Ground-state phase diagram of the hard-core lattice gas on the ruby lattice

The infinite ruby lattice has sites (−1,−1), (2,−1), (1,1), (3,1), (−1,2), (1,3), repeated with periods (5,0) and (0,5), with metric R² = x² + xy + y². Each site has an occupation n = 0 or 1, and H = Σ V nᵢnⱼ − Σ μ nᵢ, counting each pair once, with couplings labelled by symmetry class. No two particles may form a pair of class 1, 2 or 3.

class | R² | example | pairs per site
1 | 3 | (2,−1) to (1,1) | 1
2 | 4 | (1,1) to (3,1) | 1
3 | 7 | (4,−1) to (1,1) | 1
4 | 9 | (−2,1) to (1,1) | 1
6 | 13 | (1,1) to (4,2) | 2

Bound the ground-state energy per site, E₀, for all real V₄, V₆ and μ.

With spatial averages θ = ⟨n⟩ and P = ⟨nᵢnⱼ⟩, the energy per site is E = −μθ + V₄P₄ + 2V₆P₆. An inequality that holds in every state of a small cluster can be averaged over all the cluster's symmetry images. That makes it a linear constraint on these moments in any configuration, periodic or not. Below, a, b, c, … are the values on a cluster's sites, in order, and brackets give the classes of their pairs.

On the triangle a (2,−1), b (3,1), c (−1,2) [ab excluded; ac in class 4; bc in 6], the integer N = a+b−c has ⟨N⟩ = θ and ⟨N²⟩ = 3θ − 2P₄ − 2P₆, so N(N−1) ≥ 0 gives L₁ = θ − P₄ − P₆ ≥ 0.
On the triangle a (1,1), b (4,2), c (2,4) [bc excluded; ab, ac in 6], (b+c−a)(b+c−a−1) ≥ 0 gives L₂ = θ − 2P₆ ≥ 0.
On a (2,−1), b (4,−1), c (1,1), d (3,1), e (1,3) [ab, ac, ad, bc, bd, cd, ce, de excluded; ae, be in 6], N = a+b+c+d+e has ⟨N⟩ = 5θ and ⟨N²⟩ = 5θ + 4P₆, so (N−1)(N−2) ≥ 0 gives L₃ = 1 − 5θ + 2P₆ ≥ 0.
On a (2,−1), b (4,−1), c (1,1), d (3,1), e (−1,2), f (4,2), g (1,3), k (2,4), add these lines, whose means follow the arrows:
  b − (c + d + g + k) → −3θ
  −ae − 2bf → −3P₄
  ck − bg → 0, in class 6
  ek − bk → 0, in a further class 7, with R² = 19
Over 26 allowed states the least sum is −1, so L₄ = 1 − 3θ − 3P₄ ≥ 0.
On a (1,−4), b (3,−4), c (4,−3), d (1,−2), e (2,−1), f (4,−1), g (−4,1), k (−2,1), l (1,1), m (3,1), o (−1,2), p (−4,3), r (1,3), s (−3,4), t (−1,4), add:
  −(b + c + d + k + p + s) − 2(f + l + m + r + t) − 3(e + o) → −22θ
  2eo → 2P₄
  2(er + fr + mo + mt) + ac + ae + bf + df + go + gs + kt + pt → 16P₆
  et + fo − (ak + dg) → 0, in class 7
  ft − ag → 0, in a further class 8′, with R² = 25
Over 324 allowed states the least sum is −4, so L₅ = 2 − 11θ + P₄ + 8P₆ ≥ 0.
On a (1,−4), b (3,−4), c (4,−3), d (1,−2), e (2,−1), f (4,−1), g (−4,1), k (−2,1), l (1,1), m (3,1), o (−1,2), p (4,2), r (−4,3), s (1,3), t (−3,4), u (−1,4), v (2,4), add:
  −(b + c + e + m + o + r + s + t) → −8θ
  −(dl + fp + kl + uv) → −4P₄
  ac + ae + bf + cm + go + gt + ru + st → 8P₆
  fv + pu − (ak + dg) → 0, in class 7
  bm + rs − (ag + fu) → 0, in class 8′
Over 684 allowed states the least sum is −2, so L₆ = 1 − 4θ − 2P₄ + 4P₆ ≥ 0.
On the sites of L₆, add:
  −(b + f + p + r + u + v) − 2(c + e + l + m + o + s + t) → −20θ
  −2dk → −2P₄
  2(ac + ae + cm + go + gt + st) + bf + cl + fs + lp + lt + lv + mu + ru → 20P₆
  ep + fv + ov + pu − 2(ak + dg) → 0, in class 7
  cp + tv − (bk + dr) → 0, in a further class 8, with R² = 25
  bm + rs − 2ag → 0, in class 8′
Over 684 allowed states the least sum is −4, so L₇ = 2 − 10θ − P₄ + 10P₆ ≥ 0.
On a (1,−4), b (3,−4), c (−1,−3), d (4,−3), e (1,−2), f (−3,−1), g (−1,−1), k (2,−1), l (4,−1), m (−4,1), o (−2,1), p (1,1), r (3,1), s (−1,2), t (−4,3), u (1,3), v (−3,4), w (−1,4), add:
  −(a + b + c + d + f + l + m + r + t + u + v + w) − 2(e + g + k + o + p + s) → −24θ
  eo + ep + gk + gs + ks + op → 6P₄
  ad + af + ak + bc + bg + bl + cm + co + dp + dr + ef + el + ft + gt + ku + lu + ms + mv + ow + pv + rs + rw + tw + uv → 24P₆
Over 729 allowed states the least sum is −4, so L₈ = 2 − 12θ + 3P₄ + 12P₆ ≥ 0.

These, with the obvious P₄ ≥ 0 and P₆ ≥ 0, enclose a polytope with 10 vertices. As E is linear, its least value at a vertex bounds E₀ from below.

vertex | k with Lₖ = 0 | θ | P₄ | P₆ | E
I | 8 | 1/6 | 0 | 0 | −μ/6
II | 1, 2 | 0 | 0 | 0 | 0
III | 2, 3, 4 | 1/4 | 1/12 | 1/8 | (V₄ + 3V₆ − 3μ)/12
IV | 3, 5, 8 | 2/9 | 0 | 1/18 | (V₆ − 2μ)/9
V | 1, 4, 6 | 1/6 | 1/6 | 0 | (V₄ − μ)/6
VI | 2, 3 | 1/4 | 0 | 1/8 | (V₆ − μ)/4
VII | 3, 4, 5, 6, 7 | 5/24 | 1/8 | 1/48 | (3V₄ + V₆ − 5μ)/24
VIII | 1, 2, 4 | 2/9 | 1/9 | 1/9 | (V₄ + 2V₆ − 2μ)/9
IX | 5, 7, 8 | 4/21 | 2/21 | 0 | (2V₄ − 4μ)/21
X | 6, 7 | 3/16 | 1/8 | 0 | (2V₄ − 3μ)/16

Periodic structures realize these:
I: particles only where x ≡ 2 mod 5 (6-site cell).
II: the empty lattice.
III: particles only at (−1,−1), (1,3), (3,6), with periods (5,0), (−5,10) (12-site cell).
IV: particles only at (−1,−1), (1,1), (8,1), (1,8), with periods (5,5), (−5,10) (18-site cell).
V: particles only where 4x − y ≡ 2, 14 mod 15 (18-site cell).
VI: particles only at (6,−2), (−1,−1), (1,1), (4,2), (−3,4), (3,6), with periods (10,0), (0,10) (24-site cell).
VII: particles only at (2,−6), (−2,−4), (1,−2), (−2,1), (1,1), (4,4), (7,4), (−4,6), (4,7), (−1,9), with periods (10,−10), (5,15) (48-site cell).
VIII: particles only at (−6,−6), (−3,−6), (2,−6), (−6,−3), (1,−2), (−2,1), (1,1), (8,1), (4,2), (−6,4), (1,6), (6,8), with periods (15,0), (0,15) (54-site cell).

No structure was found for IX or X, so the bounds do not meet everywhere. At μ = 3, V₄ = −1, V₆ = 2, for example, X and V give −11/16 ≤ E₀ ≤ −2/3, a gap of 3.1% of the range of the realized vertices' energies, −2/3 to 0. A realized vertex is a ground state wherever no adjacent vertex (in brackets) is lower, for example:
II: μ ≤ 0 (I), V₄ ≥ μ (V), V₆ ≥ μ (VI), V₄ + 2V₆ ≥ 2μ (VIII).
III: V₄ ≤ 0 (VI), V₄ + μ ≥ 5V₆ (VII), V₄ + μ ≥ V₆ (VIII).
IV: μ ≥ 2V₆ (I), 5V₆ ≥ μ (VI), 9V₄ + μ ≥ 5V₆ (VII), 6V₄ + 2μ ≥ 7V₆ (IX).
V: μ ≥ V₄ (II), V₆ ≥ V₄ + μ (VII), 4V₆ ≥ V₄ + μ (VIII), 2V₄ + μ ≤ 0 (X).
VI: μ ≥ V₆ (II), V₄ ≥ 0 (III), μ ≥ 5V₆ (IV).
VII: 5V₆ ≥ V₄ + μ (III), 5V₆ ≥ 9V₄ + μ (IV), V₄ + μ ≥ V₆ (V), 3μ ≥ 5V₄ + 7V₆ (IX), μ ≥ 2V₆ (X).
VIII: 2μ ≥ V₄ + 2V₆ (II), V₆ ≥ V₄ + μ (III), V₄ + μ ≥ 4V₆ (V).

The last table starts from the box in which each moment has its own range, and admits the Lₖ by cluster size. It counts the region's vertices and those that a structure realizes. The searches whose results were kept took 0.9 s.

inequalities | vertices | realized | relative volume
none | 8 | 1 | 824
up to 3 sites | 5 | 1 | 103
up to 5 sites | 5 | 2 | 1.12
up to 8 sites | 7 | 5 | 1.04
up to 15 sites | 9 | 7 | 1.013
up to 17 sites | 10 | 7 | 1.011
up to 18 sites | 10 | 8 | 1.00